Freezing one spin at a time: a lower bound for a 12-site piece of the triangular lattice in the Hubbard model

The sites, with one orbital each, lie on a triangular grid:

   1
 2   3   4
       5   6       7
         8   9  10  11
          12

The 18 nearest-neighbour bonds are 1–2–3–4–5–6, 8–9–10–11, 1–3, 3–5, 4–6, 5–8, 6–8, 6–9, 7–10, 7–11, 8–12 and 9–12. The Hamiltonian is H = −t Σ hᵢⱼ + U Σ nᵢ↑nᵢ↓, where hᵢⱼ = Σσ (c†ᵢσ cⱼσ + h.c.) hops along a bond. Here t = 1 and U = 4, so energies are in units of t.

We bound E₀, the lowest energy of this finite lattice model with 12 electrons, from below using only 12×12 matrices.

Bounds are rounded outwards (lower ones down, upper ones up), unless marked “about”. Gaps and percentages come from the printed numbers.

The one-electron levels are −3.461, −2.389, −1.951, −1.157, 0.212, 0.399, 0.835, 1 (twice), 1.614, 1.765 and 2.133, so 12 free electrons close a shell below a gap of 0.436. Minimizing the one-body part and the interaction separately gives about −16.69. From above, the best determinant found, which breaks spin symmetry with |n↑ − n↓| up to 0.85, gives −6.180 and a Lanczos vector of spin 0 over 853,776 determinants gives E₀ ≤ −7.692, a correlation energy of 1.512.

Every multiplet has a state with six electrons of each spin. Write H = H↑ + H↓, where H↑ has the up spins' one-body terms and half of the interaction. The down electrons don't move in H↑ (a Falicov–Kimball model), so its minimum is found by freezing them on six sites, raising those by 2, and filling the lowest six levels. H↓ has the same minimum. There are 924 patterns, in 490 symmetry classes, and all were bounded in interval arithmetic in 0.02 s. These are the lowest eight and the highest two. A bond is cut if just one of its ends holds a frozen electron.

frozen on | equivalent patterns | bonds cut | moving electrons there | energy ≥
{1, 4, 5, 7, 8, 9} | 4 | 13 | 1.15 | −4.5950
{1, 3, 5, 6, 7, 10} | 4 | 11 | 1.26 | −4.5477
{1, 3, 5, 7, 8, 9} | 4 | 12 | 1.19 | −4.5367
{1, 3, 5, 6, 7, 9} | 4 | 12 | 1.20 | −4.5319
{1, 3, 6, 7, 8, 10} | 4 | 13 | 1.21 | −4.5281
{1, 3, 7, 8, 9, 11} | 2 | 12 | 1.22 | −4.4928
{1, 3, 4, 7, 8, 9} | 4 | 13 | 1.16 | −4.4847
{1, 4, 5, 7, 8, 10} | 4 | 12 | 1.22 | −4.4648
{3, 4, 5, 8, 9, 12} | 1 | 7 | 1.39 | −3.4800
{1, 2, 3, 8, 9, 12} | 1 | 6 | not unique | −3.4425

With {1, 4, 5, 7, 8, 9} frozen, the filled levels are −2.422, −1.787, −1.423, −0.421, 0.603 and 0.855, and the next is 2.200. No pattern cuts more than its 13 bonds. Before rounding, the filled levels add up to the table's first energy, so E₀ ≥ 2×(−4.5950) = −9.1900. That closes 83% of the distance from −16.69 to the upper bound and leaves 99% of the correlation energy.

Nothing yet makes the frozen and the moving electrons share one density, as the two spins do at Sᶻ = 0 in any multiplet. Adding Σ wᵢ(nᵢ↑ − nᵢ↓) to H↑ and subtracting it from H↓ leaves H unchanged, and keeps the halves mirror images. A moving electron now pays wᵢ and a frozen one −wᵢ. The table gives mean densities per spin and site for the pattern above, each rounded on its own, and tuned values of w, with w₁ = 0.

equivalent sites | frozen | moving | trial state | w
1, 2 | 1/2 | 0.49 | 0.47 | 0
3 | 0 | 0.73 | 0.50 | −0.06
4 | 1 | 0.21 | 0.52 | 0.03
5 | 1 | 0.22 | 0.48 | −0.1
6 | 0 | 0.71 | 0.52 | 0.06
7, 11 | 1/2 | 0.52 | 0.47 | 0
8 | 1 | 0.19 | 0.51 | −0.05
9 | 1 | 0.26 | 0.52 | 0.11
10 | 0 | 0.85 | 0.52 | 0.08
12 | 0 | 0.81 | 0.54 | 0.09

lowest patterns now | bonds cut | filled levels' sum ≥ | Σw over the pattern | energy ≥
{1, 4, 5, 7, 8, 9} | 13 | −4.4544 | −0.01 | −4.4444
{1, 3, 6, 7, 9, 12} | 12 | −4.2421 | 0.2 | −4.4421
{1, 3, 6, 7, 8, 10} | 13 | −4.4078 | 0.03 | −4.4378
{1, 3, 7, 8, 9, 10} | 11 | −4.3531 | 0.08 | −4.4331
{3, 4, 6, 7, 10, 12} | 12 | −4.2322 | 0.2 | −4.4322
{1, 3, 4, 6, 10, 12} | 12 | −4.2308 | 0.2 | −4.4308

So E₀ ≥ 2×(−4.4444) = −8.8888, and the gap shrinks by 20%, to 79% of the correlation energy. For other U and electron numbers N the same steps give:

U | N | a lowest pattern at w = 0 | bonds cut | E₀ ≥ | with tuned w | E₀ ≤ (determinant)
−4 | 12 | {1, 3, 6, 7, 10, 12} | 13 | −33.190 | −32.941 | −30.707
0.5 | 12 | {1, 2, 3, 5, 7, 11} | 6 | −15.450 | −15.238 | −15.148
2 | 12 | {1, 3, 5, 6, 7, 10} | 11 | −12.174 | −11.837 | −10.589
8 | 12 | {1, 4, 5, 7, 8, 9} | 13 | −5.936 | −5.644 | −3.222
16 | 12 | {1, 4, 5, 7, 8, 9} | 13 | −3.261 | −3.137 | −1.619
4 | 6 | {1, 2, 12} | 4 | −14.364 | −13.893 | −12.457
4 | 8 | {1, 6, 7, 12} | 10 | −14.576 | −14.364 | −12.567
4 | 10 | {1, 3, 6, 7, 12} | 12 | −12.597 | −12.405 | −10.007
4 | 14 | {1, 2, 3, 5, 6, 8, 9} | 6 | −3.684 | −3.237 | −0.571
4 | 16 | {3, 4, 5, 6, 8, 9, 10, 12} | 4 | 4.066 | 4.877 | 6.331
4 | 18 | {1, 3, 4, 5, 6, 8, 9, 10, 12} | 4 | 13.251 | 14.586 | 15.513